Freezing one spin at a time: a lower bound for a seven-site cluster with 12 bonds in the Hubbard model

The seven sites have one orbital each, and the 12 bonds are 1–2–3–4–5, 6–7, 1–3, 1–4, 2–4, 2–5, 2–6, 3–5 and 3–6. The Hamiltonian is H = −t Σ hᵢⱼ + U Σ nᵢ↑nᵢ↓, where hᵢⱼ = Σσ (c†ᵢσ cⱼσ + h.c.) hops along a bond. Here t = 1 and U = 8, so energies are in units of t.

We bound E₀, the lowest energy of this finite lattice model with six electrons, from below using only 7×7 matrices.

Bounds are rounded outwards (lower ones down, upper ones up), unless marked “about”. Gaps and percentages come from the printed numbers.

The one-electron levels are −3.912, −1.062, 0, 0.503, 1, 1.357 and 2.115, so six free electrons close a shell below a gap of 0.503. Minimizing the one-body part and the interaction separately gives about −9.95. From above, the best determinant found, which breaks spin symmetry with |n↑ − n↓| up to 0.97, gives −4.033 and a Lanczos vector of spin 0 over 1225 determinants gives E₀ ≤ −4.985, a correlation energy of 0.952.

Every multiplet has a state with three electrons of each spin. Write H = H↑ + H↓, where H↑ has the up spins' one-body terms and half of the interaction. The down electrons don't move in H↑ (a Falicov–Kimball model), so its minimum is found by freezing them on three sites, raising those by 4, and filling the lowest three levels. H↓ has the same minimum. There are 35 patterns, in 18 symmetry classes, and all were bounded in interval arithmetic in <0.01 s. These are the lowest eight and the highest two. A bond is cut if just one of its ends holds a frozen electron.

frozen on | equivalent patterns | bonds cut | moving electrons there | energy ≥
{2, 4, 7} | 2 | 8 | 0.22 | −3.1071
{2, 3, 7} | 1 | 9 | 0.25 | −3.0722
{1, 2, 5} | 2 | 7 | 0.21 | −2.9343
{2, 3, 4} | 1 | 8 | 0.33 | −2.8752
{2, 4, 6} | 2 | 8 | 0.24 | −2.8606
{1, 2, 4} | 4 | 6 | 0.22 | −2.8099
{2, 3, 6} | 1 | 7 | 0.25 | −2.7908
{1, 2, 7} | 4 | 7 | 0.20 | −2.6539
{4, 6, 7} | 1 | 6 | 0.09 | −2.2780
{1, 6, 7} | 2 | 5 | 0.19 | −1.9287

With {2, 4, 7} frozen, the filled levels are −2.816, −0.291 and 0, and the next is 1.600. Before rounding, the filled levels add up to the table's first energy, so E₀ ≥ 2×(−3.1071) = −6.2142. That closes 75% of the distance from −9.95 to the upper bound and leaves 129% of the correlation energy.

Nothing yet makes the frozen and the moving electrons share one density, as the two spins do at Sᶻ = 0 in any multiplet. Adding Σ wᵢ(nᵢ↑ − nᵢ↓) to H↑ and subtracting it from H↓ leaves H unchanged, and keeps the halves mirror images. A moving electron now pays wᵢ and a frozen one −wᵢ. The table gives mean densities per spin and site for the pattern above, each rounded on its own, and tuned values of w, with w₁ = 0.

equivalent sites | frozen | moving | trial state | w
1, 5 | 0 | 0.79 | 0.45 | 0
2, 3 | 1/2 | 0.23 | 0.34 | −0.11
4 | 1 | 0.09 | 0.49 | −0.14
6 | 0 | 0.82 | 0.45 | 0.23
7 | 1 | 0.04 | 0.49 | 0.08

lowest patterns now | bonds cut | filled levels' sum ≥ | Σw over the pattern | energy ≥
{2, 4, 7} | 8 | −2.9840 | −0.17 | −2.8140
{2, 4, 6} | 8 | −2.8338 | −0.02 | −2.8138
{2, 3, 7} | 9 | −2.9484 | −0.14 | −2.8084
{1, 5, 6} | 9 | −2.5706 | 0.23 | −2.8006
{1, 2, 5} | 7 | −2.9064 | −0.11 | −2.7964
{2, 3, 6} | 7 | −2.7736 | 0.01 | −2.7836

So E₀ ≥ 2×(−2.8140) = −5.6280, and the gap shrinks by 48%, to 68% of the correlation energy. For other U and electron numbers N the same steps give:

U | N | a lowest pattern at w = 0 | bonds cut | E₀ ≥ | with tuned w | E₀ ≤ (determinant)
−4 | 6 | {1, 5, 6} | 9 | −18.448 | −17.752 | −16.917
0.5 | 6 | {2, 3, 4} | 8 | −9.584 | −9.238 | −9.201
2 | 6 | {2, 3, 4} | 8 | −8.580 | −7.873 | −7.214
4 | 6 | {2, 3, 7} | 9 | −7.474 | −6.832 | −5.629
16 | 6 | {2, 4, 7} | 8 | −5.115 | −4.610 | −2.923
8 | 2 | {7} | 1 | −7.807 | −6.989 | −6.388
8 | 4 | {1, 5} | 6 | −8.378 | −7.917 | −6.414
8 | 8 | {1, 2, 3, 4} | 5 | 1.236 | 2.582 | 3.688
8 | 10 | {1, 2, 4, 5, 6} | 6 | 17.754 | 18.282 | 18.999
8 | 12 | {1, 2, 3, 5, 6, 7} | 4 | 35.773 | 36.205 | 36.529